Where Temple's bound loses for ¹A₁, ³A₁ and ³B₂ in two electrons on charges 1, 3/2 and 1 (isosceles triangle with apex angle 90°, R = 2.5 bohr)

Two electrons move in the continuum around fixed point charges: X(1) and X(3) are each a distance R from X(2), at an angle of 90°, where R = 2.5. In atomic units Ĥ = h₁ + h₂ + 1/r₁₂, with h = −∇²/2 − 1/r_X(1) − (3/2)/r_X(2) − 1/r_X(3). Energies omit the Coulomb energy among the centres, 2·(3/2)/2.5 + 1/3.536 ≈ 1.483. The point group is C2v, with X(1) at (0, 1.77, −0.76), X(2) at (0, 0, 1.01) and X(3) at (0, −1.77, −0.76). In each of the sectors ¹A₁ (totally symmetric), ³A₁ and ³B₂ (transforming like y), the levels are E₀ ≤ E₁ ≤ …, with each multiplet counted once. How is a trial function's residual spread over kinetic energy, and what does weighting it gain?

Bounds are rounded outwards (lower ones and ρ down, upper ones up), and gaps and percentages come from the printed numbers. Gaps, w and w·m are rounded up, and shares of ‖r‖² down.

Certified lower bounds on the levels of h include −1.9555 (1a₁), −1.3167 (2a₁), −1.3023 (1b₂), −0.8171 (3a₁), −0.7275 (2b₂) and −0.6976 (4a₁). Their sums bound the levels of Ĥ, as the repulsion is positive. Bazley's projection, 1/r₁₂ ≥ (Q r₁₂ Q)⁻¹ with Q spanned by the pairs of 37 orbitals, restores part of it:

sector | some low configurations without repulsion | Bazley's E₀ ≥ | Bazley's E₁ ≥
¹A₁ | (1a₁)² −3.9110, 1a₁ 2a₁ −3.2722, 1a₁ 3a₁ −2.7726 | −3.2154 | −2.7345
³A₁ | 1a₁ 2a₁ −3.2722, 1a₁ 3a₁ −2.7726, 1a₁ 4a₁ −2.6531 | −2.8829 | −2.4353
³B₂ | 1a₁ 1b₂ −3.2578, 1a₁ 2b₂ −2.6830, 2a₁ 1b₂ −2.6190 | −2.8782 | −2.3488

For a normalized ψ of K symmetrized correlated Gaussians, λ = ⟨Ĥ⟩ is an upper bound and r = (Ĥ − λ)ψ is the residual. If λ < ρ ≤ E₁, then (Ĥ − E₀)(Ĥ − ρ) ≥ 0, which gives Temple's E₀ ≥ λ − ‖r‖²/(ρ − λ). Even with half its kinetic energy, h is certified to stay above −3.3. So with T the electrons' kinetic energy and any s > 0, Ĥ + c ≥ (T + s)/2 for c = 6.6 + s/2. Dividing the product by Ĥ + c discounts the residual's short wavelengths, and gives the weighted bound E₀ ≥ λ − μ(ρ + c)/(ρ − λ) for a certified μ ≥ 2⟨r|(T + s)⁻¹|r⟩. Both norms are rounded up far enough to cover the rounding of λ.

Both norms come from m(t) = ⟨r|exp(−tT)|r⟩, in which kinetic energies above about 1/t are damped: ‖r‖² = m(0), and μ must be at least 2∫exp(−st)m(t)dt over t > 0. That integrand is convex, so trapezoids overestimate it, and any μ ≥ Σ w·m will do. The weight w is exp(−st) times the lengths of the intervals beside t, with 2/s for the unbounded one. Each sector's first table has m for several bases, and that sum for the largest, all rounded up. Its second compares some smaller bases' gaps with their error, estimated by the height δ of their λ above the best one.

¹A₁ has ρ = −2.735, s = 2 and c = 7.6:

t | m, K = 16 | m, K = 64 | m, K = 256 | w | w·m
0 | 0.623 | 0.122 | 0.0180 | 5.00×10⁻⁶ | 9.00×10⁻⁸
5×10⁻⁶ | not computed | not computed | 0.00108 | 2.00×10⁻⁵ | 2.16×10⁻⁸
2×10⁻⁵ | not computed | not computed | 0.000375 | 9.50×10⁻⁵ | 3.57×10⁻⁸
0.0001 | not computed | 0.0132 | 0.000127 | 0.000480 | 6.10×10⁻⁸
0.0005 | 0.229 | 0.00405 | 4.51×10⁻⁵ | 0.00190 | 8.57×10⁻⁸
0.002 | 0.0950 | 0.00148 | 1.91×10⁻⁵ | 0.00947 | 1.81×10⁻⁷
0.01 | 0.0293 | 0.000471 | 6.31×10⁻⁶ | 0.0471 | 2.98×10⁻⁷
0.05 | 0.00730 | 0.000119 | 1.64×10⁻⁶ | 0.172 | 2.83×10⁻⁷
0.2 | 0.00155 | 2.34×10⁻⁵ | 3.19×10⁻⁷ | 0.637 | 2.04×10⁻⁷
1 | 0.000141 | 1.86×10⁻⁶ | 2.03×10⁻⁸ | 0.244 | 4.96×10⁻⁹

The sum is at most 1.27×10⁻⁶. With μ = 1.27×10⁻⁶ and λ = −3.1880272 the gap is 1.27×10⁻⁶·4.865/0.4530272 ≤ 0.0000137, against Temple's 0.0180/0.4530272 ≤ 0.0398. So E₀ ∈ [−3.1880409, −3.1880272].

K | λ | δ | ‖r‖² | μ | Temple gap/δ | weighted gap/δ
2 | −3.092 | 0.0960 | 1.90 | 0.142 | 55 | 20
4 | −3.149 | 0.0390 | 1.41 | 0.0631 | 87 | 19
8 | −3.176 | 0.0120 | 0.972 | 0.0218 | 184 | 20
16 | −3.1855 | 0.00253 | 0.623 | 0.00532 | 547 | 23
32 | −3.18768 | 0.000347 | 0.256 | 0.000858 | 1630 | 27

³A₁ has ρ = −2.436, s = 2 and c = 7.6:

t | m, K = 16 | m, K = 64 | m, K = 256 | w | w·m
0 | 0.579 | 0.130 | 0.0206 | 5.00×10⁻⁶ | 1.03×10⁻⁷
5×10⁻⁶ | not computed | not computed | 0.000945 | 2.00×10⁻⁵ | 1.89×10⁻⁸
2×10⁻⁵ | not computed | not computed | 0.000390 | 9.50×10⁻⁵ | 3.71×10⁻⁸
0.0001 | not computed | 0.0126 | 0.000131 | 0.000480 | 6.29×10⁻⁸
0.0005 | 0.189 | 0.00377 | 4.57×10⁻⁵ | 0.00190 | 8.69×10⁻⁸
0.002 | 0.0746 | 0.00160 | 2.00×10⁻⁵ | 0.00947 | 1.90×10⁻⁷
0.01 | 0.0254 | 0.000497 | 7.07×10⁻⁶ | 0.0471 | 3.33×10⁻⁷
0.05 | 0.00682 | 0.000133 | 1.86×10⁻⁶ | 0.172 | 3.20×10⁻⁷
0.2 | 0.00172 | 3.08×10⁻⁵ | 3.56×10⁻⁷ | 0.637 | 2.27×10⁻⁷
1 | 0.000213 | 2.08×10⁻⁶ | 2.29×10⁻⁸ | 0.244 | 5.59×10⁻⁹

The sum is at most 1.39×10⁻⁶. With μ = 1.39×10⁻⁶ and λ = −2.8776041 the gap is 1.39×10⁻⁶·5.164/0.4416041 ≤ 0.0000163, against Temple's 0.0206/0.4416041 ≤ 0.0467. So E₀ ∈ [−2.8776204, −2.8776041].

K | λ | δ | ‖r‖² | μ | Temple gap/δ | weighted gap/δ
2 | −2.778 | 0.0996 | 1.91 | 0.144 | 56 | 22
4 | −2.847 | 0.0306 | 1.40 | 0.0463 | 111 | 19
8 | −2.867 | 0.0106 | 0.929 | 0.0175 | 203 | 20
16 | −2.8751 | 0.00250 | 0.579 | 0.00489 | 527 | 23
32 | −2.87722 | 0.000384 | 0.265 | 0.000787 | 1564 | 24

³B₂ has ρ = −2.349, s = 2 and c = 7.6:

t | m, K = 16 | m, K = 64 | m, K = 256 | w | w·m
0 | 0.546 | 0.102 | 0.0172 | 5.00×10⁻⁶ | 8.60×10⁻⁸
5×10⁻⁶ | not computed | not computed | 0.000859 | 2.00×10⁻⁵ | 1.72×10⁻⁸
2×10⁻⁵ | not computed | not computed | 0.000335 | 9.50×10⁻⁵ | 3.19×10⁻⁸
0.0001 | not computed | 0.00920 | 0.000110 | 0.000480 | 5.28×10⁻⁸
0.0005 | 0.200 | 0.00298 | 3.62×10⁻⁵ | 0.00190 | 6.88×10⁻⁸
0.002 | 0.0733 | 0.00121 | 1.45×10⁻⁵ | 0.00947 | 1.38×10⁻⁷
0.01 | 0.0206 | 0.000350 | 5.01×10⁻⁶ | 0.0471 | 2.36×10⁻⁷
0.05 | 0.00622 | 9.58×10⁻⁵ | 1.31×10⁻⁶ | 0.172 | 2.26×10⁻⁷
0.2 | 0.00171 | 2.22×10⁻⁵ | 2.27×10⁻⁷ | 0.637 | 1.45×10⁻⁷
1 | 0.000171 | 2.03×10⁻⁶ | 1.56×10⁻⁸ | 0.244 | 3.81×10⁻⁹

The sum is at most 1.01×10⁻⁶. With μ = 1.01×10⁻⁶ and λ = −2.8726161 the gap is 1.01×10⁻⁶·5.251/0.5236161 ≤ 0.0000102, against Temple's 0.0172/0.5236161 ≤ 0.0329. So E₀ ∈ [−2.8726263, −2.8726161].

K | λ | δ | ‖r‖² | μ | Temple gap/δ | weighted gap/δ
4 | −2.834 | 0.0386 | 1.29 | 0.0554 | 69 | 16
8 | −2.862 | 0.0106 | 0.839 | 0.0185 | 154 | 18
16 | −2.8703 | 0.00232 | 0.546 | 0.00453 | 451 | 20
32 | −2.87233 | 0.000286 | 0.250 | 0.000635 | 1670 | 22
64 | −2.872585 | 3.11×10⁻⁵ | 0.102 | 7.94×10⁻⁵ | 6264 | 26

At most 2.72 m(t) of ‖r‖² can lie at kinetic energies T < 1/t, so the rest lies higher. That share is shown for the largest basis, using a lower bound on its ‖r‖². The table also gives the factors by which the error and the two norms fall as K grows, and the enclosure's width relative to the ionization energy (the ion's ground energy, from a separate trial function, less this level's upper bound: −1.954 + 3.188 = 1.234 for ¹A₁, −1.954 + 2.877 = 0.923 for ³A₁, −1.954 + 2.872 = 0.918 for ³B₂).

sector | share of ‖r‖² | K | δ falls by | μ by | ‖r‖² by | width | seconds for the largest basis
¹A₁ | 1 − 2.72·0.00108/0.0179 ≥ 83% at T > 200000 | 8 → 32 | 35 | 25 | 3.8 | 0.0011% | 44
³A₁ | 1 − 2.72·0.000945/0.0205 ≥ 87% at T > 200000 | 8 → 32 | 28 | 22 | 3.5 | 0.0018% | 41
³B₂ | 1 − 2.72·0.000859/0.0171 ≥ 86% at T > 200000 | 16 → 64 | 75 | 57 | 5.4 | 0.0011% | 43